Handy–Bessis bounds for the double well 2x⁸ + 3x⁴ − 2x²

A particle on the whole line has H = ½p² + V, with V = 2x⁸ + 3x⁴ − 2x² and ħ = m = 1. V has local minima of −0.314 at x ≈ ±0.546; a local maximum of 0 at x = 0. Bound the lowest level, E₀.

Bounds, including derived ones, are rounded outwards (lower ones down, upper ones up). Widths come from the printed numbers.

The lowest state has no node, so μₜ = ∫xᵗψ dx are the moments of a positive measure. For a test function h, (H − E)h = R with
  R = −0.5h″ + (2x⁸ + 3x⁴ − 2x² − E)h.
At E = E₀, ∫Rψ dx = 0. Taking h = xᵗ for even t gives
  2μₜ₊₈ + 3μₜ₊₄ − 2μₜ₊₂ − Eμₜ − 0.5t(t − 1)μₜ₋₂ = 0
With μ₀ = 1, in terms of E, μ₂, μ₄ and μ₆,
  μ₈ = 0.5E + μ₂ − 1.5μ₄
  μ₁₀ = 0.5 + 0.5Eμ₂ + μ₄ − 1.5μ₆
  μ₁₂ = −0.75E + 1.5μ₂ + 2.25μ₄ + 0.5Eμ₄ + μ₆
  μ₁₄ = −0.75 + 0.5E + μ₂ − 0.75Eμ₂ + 4.5μ₄ + 2.25μ₆ + 0.5Eμ₆
  μ₁₆ = 0.5 + 1.125E + 0.25E² − 2.25μ₂ + Eμ₂ − 2.375μ₄ − 1.5Eμ₄ + 11μ₆

Their Hankel matrix must be positive. For instance,
  μ₄μ₈ − μ₆² = 0.5Eμ₄ + μ₂μ₄ − 1.5μ₄² − μ₆² ≥ 0
  μ₆μ₁₀ − μ₈² = −0.25E² − Eμ₂ + 1.5Eμ₄ + 0.5μ₆ − μ₂² + 3μ₂μ₄ + 0.5Eμ₂μ₆ − 2.25μ₄² + μ₄μ₆ − 1.5μ₆² ≥ 0
Where that fails, some h has R > 0, which the integral above forbids at E₀. At E = 0.1,
  h = x⁴ − 6x² + 10
  h″ = 12x² − 12
  R = 2x¹² − 12x¹⁰ + 23x⁸ − 20x⁶ + 41.9x⁴ − 25.4x² + 5
R is positive, with minimum 0.67 at x ≈ ±0.596. As h > 0 too, the local energy E + R/h exceeds E, and E₀ > 0.1 (Barta).
At E = 1.2,
  h = x⁶ − 10x⁴ + 34x² − 30
  h″ = 30x⁴ − 120x² + 68
  R = 2x¹⁴ − 20x¹² + 71x¹⁰ − 92x⁸ + 120.8x⁶ − 161x⁴ + 79.2x² + 2
R is positive, with minimum 2.0 at x ≈ ±0.999. Here h changes sign at x ≈ ±1.16. Kept only where h < 0, so that hR < 0, the test function is a trial state of energy below E, so E₀ < 1.2.
The table has the best bounds found as more moments are used, each with an exactly checked h. Diagonalization guides the search for E. The interval's width is relative to the first excitation energy, E₁ − E₀ ≈ 2.44.

moments up to | largest parity block | E₀ | width | seconds
x⁸ | 3 | ≥ −0.4 | — | 0.02
x¹⁰ | 3 | ≥ −0.4 | — | 0.03
x¹² | 4 | ≥ 0.31 | — | 0.03
x¹⁴ | 4 | [0.54, 1.09] | 0.23 | 0.03
x¹⁶ | 5 | [0.54, 0.731] | 0.078 | 0.04
x²⁰ | 6 | [0.7089, 0.730] | 0.0086 | 0.05
x²⁴ | 7 | [0.7089, 0.7133] | 0.0018 | 0.06
x²⁸ | 8 | [0.71222, 0.71289] | 2.7×10⁻⁴ | 0.06
x³² | 9 | [0.712387, 0.712461] | 3.0×10⁻⁵ | 0.08
x⁴⁰ | 11 | [0.71243065, 0.7124323] | 6.8×10⁻⁷ | 0.2

Any positive factor may multiply both the measure and the test function, which changes the recursion. With moments up to x¹⁶, and factors scaled to the diagonalized state's size:

factor | E₀ | width
exp(−0.5x²) | [0.670, 0.78] | 0.045
exp(−1.3x²) | [0.693, 0.81] | 0.048
exp(−3x²) | [0.63, 0.750] | 0.049
exp(−0.5x⁴) | [0.7086, 0.734] | 0.010
exp(−1.3x⁴) | [−40.7, 0.80] | 17
exp(−3x⁴) | ≤ 1.15 | —

With the factor exp(−0.5x⁴),
  R = −0.5h″ + 2x³h′ + (2x⁸ − 2x⁶ + 3x⁴ + x² − E)h
  2μₜ₊₈ − 2μₜ₊₆ + 3μₜ₊₄ + (2t + 1)μₜ₊₂ − Eμₜ − 0.5t(t − 1)μₜ₋₂ = 0
At E = 0.707,
  h = x⁸ − 5x⁶ + 13x⁴ − 34.5x² + 48.44
  h′ = 8x⁷ − 30x⁵ + 52x³ − 69x
  h″ = 56x⁶ − 150x⁴ + 156x² − 69
  R = 2x¹⁶ − 12x¹⁴ + 39x¹² − 93x¹⁰ + 139.173x⁸ − 107.845x⁶ + 38.629x⁴ − 5.1685x² + 0.25292
R is positive, with minimum 0.027 at x ≈ ±0.326. Also h > 0, so E₀ > 0.707.
At E = 0.74,
  h = x⁶ − 4x⁴ + 12x² − 16.5
  h′ = 6x⁵ − 16x³ + 24x
  h″ = 30x⁴ − 48x² + 24
  R = 2x¹⁴ − 10x¹² + 35x¹⁰ − 56x⁸ + 32.26x⁶ − 1.54x⁴ − 1.38x² + 0.21
R is positive, with minimum 0.047 at x ≈ ±0.418. Here h changes sign at x ≈ ±1.44, so E₀ < 0.74.

moments up to | E₀ with this factor | width | seconds
x⁸ | ≥ −0.1 | — | 0.02
x¹⁰ | [−0.1, 1.13] | 0.50 | 0.03
x¹² | [0.63, 1.13] | 0.20 | 0.04
x¹⁴ | [0.63, 0.734] | 0.043 | 0.04
x¹⁶ | [0.7086, 0.734] | 0.010 | 0.05
x²⁰ | [0.7093, 0.7133] | 0.0016 | 0.05
x²⁴ | [0.71219, 0.71253] | 1.4×10⁻⁴ | 0.06
x²⁸ | [0.712405, 0.7124342] | 1.2×10⁻⁵ | 0.09
x³² | [0.7124304, 0.71243123] | 3.4×10⁻⁷ | 0.1

Together, these bounds put E₀ in [0.71243065, 0.71243123].

Perturbation theory about the oscillator 3.38x², whose lowest state is exp(−1.3x²), multiplies that state by 1 + h₁ + h₂ + …, with
  h₁ = (1420833x² − 1841775x⁴ − 591500x⁶ − 329550x⁸)/3427320
Its partial sums, of the terms as rounded, compare with the best bounds on E₀ as follows.

order | energy term | sum | (sum − nearer bound)/(E₁ − E₀)
0 and 1 | ≈ 0.885 | 0.885 | 0.071
2 | ≈ −1.603 | −0.718 | −0.59
3 | ≈ 43.838 | 43.120 | 17

Let E* be the lowest level for odd states. With test functions x exp(−0.5x⁴) h,
  R = −0.5h″ + (2x³ − x⁻¹)h′ + (2x⁸ − 2x⁶ + 3x⁴ + 3x² − E)h
  2μₜ₊₈ − 2μₜ₊₆ + 3μₜ₊₄ + (2t + 3)μₜ₊₂ − Eμₜ − 0.5t(t + 1)μₜ₋₂ = 0
  μ₈ = 0.5E − 1.5μ₂ − 1.5μ₄ + μ₆
  μ₁₀ = 1.5 + 0.5E − 1.5μ₂ + 0.5Eμ₂ − 5μ₄ − 0.5μ₆
  μ₁₂ = 1.5 − 0.25E + 5.75μ₂ + 0.5Eμ₂ − 2.75μ₄ + 0.5Eμ₄ − 7.5μ₆
At E = 3.1,
  h = x⁸ − 5x⁶ + 12.3x⁴ − 21.6x² + 20.87
  h′ = 8x⁷ − 30x⁵ + 49.2x³ − 43.2x
  h″ = 56x⁶ − 150x⁴ + 147.6x² − 43.2
  R = 2x¹⁶ − 12x¹⁴ + 37.6x¹² − 63.8x¹⁰ + 43.74x⁸ + 8.26x⁶ − 21.72x⁴ + 6.57x² + 0.103
R is positive, with minimum 0.10 at x = 0. Also h > 0, so E* > 3.1.
At E = 3.34,
  h = x⁶ − 5x⁴ + 12x² − 12.2
  h′ = 6x⁵ − 20x³ + 24x
  h″ = 30x⁴ − 60x² + 24
  R = 2x¹⁴ − 12x¹² + 37x¹⁰ − 48.4x⁸ + 2.06x⁶ + 43.1x⁴ − 26.68x² + 4.748
R is positive, with minimum 0.20 at x ≈ ±0.623. Here h changes sign at x ≈ ±1.43, so E* < 3.34.
Moments up to x³² put E* in [3.1519774, 3.1519822], and E* − E₀ in [2.43954617, 2.43955155].